Magnetization steps of spins 1 on a ring of 17 with third-neighbour bonds

All 17 sites have spin s = 1. H = Σ J Sᵢ·Sⱼ over 34 bonds:
J = 1 on the path 1–2–…–17, 1–4, 1–15, 1–17, 2–5, 2–16, 3–6, 3–17, 4–7, 5–8, 6–9, 7–10, 8–11, 9–12, 10–13, 11–14, 12–15, 13–16, 14–17
Bound the lowest energy E(S) of each total spin. With M the total Sᶻ, which M are provably the ground state's in H − hM?

Bounds on E(S) are rounded outwards (lower ones down, upper ones up), and the largest ε is rounded up. Gaps come from the printed bounds.

The polarized state has E(17) = 34×1 = 34. A magnon Σ uᵢS⁻ᵢ lowers this by ε if εuᵢ = Σⱼ J sⱼ(uᵢ − uⱼ). Here Σⱼ J sⱼ is 4 on every site, which leads to ε(ε⁸ − 34ε⁷ + 493ε⁶ − 3978ε⁵ + 19499ε⁴ − 59262ε³ + 108477ε² − 108358ε + 44489)² = 0. The largest ε is just under 7.6664 (2-fold). With each spin split into 2s spins 1/2, magnons are bosons whose hard cores and SᶻSᶻ repulsion (J > 0) only raise the energy, so E(17 − k) ≥ 34 − 7.6664k, and ε is the saturation field.

For S = 6, split H − 4M into solvable pieces and their symmetry images, whose minima add up to a lower bound. S(A) sums the spins on the sites A, and a ⊗ b → c gives the sizes of two spins and of their sum. M′ is a piece's own M:
  0.5 S(1,3)·S(4,17) − M′ is least at 2 ⊗ 2 → 1: 0.5×(−5) − 1×1 = −3.5 [17 images]
Bonds in several pieces get their full J: 2×0.5 = 1 on 1–2, 1–4 (and bonds equivalent by symmetry). The pieces' fields total 4×1 = 4 on every site. The sum is −17×3.5 = −59.5, so at M = S, E(S) ≥ −59.5 + 4S.

A moment bound minimizes ⟨H⟩ requiring only ⟨O†O⟩ ≥ 0 for spin polynomials O of a given degree, and that S² acts as S(S+1) in the moments used. From degree 2 it also uses two facts about a sector's lowest state: ⟨[H, Sᵢ·Sⱼ×Sₖ]⟩ = 0, and ⟨[O, [H, O]]⟩ ≥ 0 for O = Σ c Sᵢ·Sⱼ. At S = 6 the sizes are 8 (<0.1 s) and 332 (0.8 s) moments. Certified bounds on E(S), with the pieces retuned for each S:
S | multiplets | magnons ≥ | pieces ≥ | degree 1 ≥ | degree 2 ≥ | trial ≤
16 | 16 | 26.333 | 26.000 | −0.998 | 25.959 | 26.334
15 | 136 | 18.667 | 18.000 | −8.213 | 18.384 | 19.013
14 | 799 | 11.000 | 10.000 | −14.978 | 11.269 | 12.098
13 | 3604 | 3.334 | 2.000 | −21.291 | 4.615 | 5.602
12 | 13,192 | −4.332 | −4.500 | −27.154 | −1.581 | −0.465
11 | 40,528 | −11.999 | −10.500 | −32.565 | −7.315 | −6.098
10 | 106,828 | −19.665 | −16.500 | −37.526 | −12.587 | −11.290
9 | 245,242 | −27.332 | −22.500 | −42.036 | −17.394 | −16.039
8 | 495,312 | −34.998 | −27.500 | −46.094 | −21.733 | −20.340
7 | 885,768 | −42.664 | −31.500 | −49.702 | −25.601 | −24.191
6 | 1,406,886 | −50.331 | −35.500 | −52.859 | −28.993 | −27.591
5 | 1,983,696 | −57.997 | −39.500 | −55.565 | −31.903 | −30.539
4 | 2,469,624 | −65.664 | −42.500 | −57.819 | −34.326 | −33.036
3 | 2,677,704 | −73.330 | −42.500 | −59.623 | −36.255 | −35.083
2 | 2,448,816 | −80.996 | −42.500 | −60.976 | −37.683 | −36.682
1 | 1,730,787 | −88.663 | −42.500 | −61.878 | −38.616 | −37.839
0 | 625,992 | −96.329 | −42.500 | −62.329 | −39.073 | −38.566

Relative to the spectrum's width, about 34 + 38.566 = 72.566, the worst gaps to the trial energies are 80% for magnons (at S = 0), 13% for pieces (at S = 4), 38% for degree 1 (at S = 16) and 1.9% for degree 2 (at S = 7).

M = S is lowest wherever its trial energy − hS is below the lower bound − hS′ of every other spin S′. That proves no step below saturation.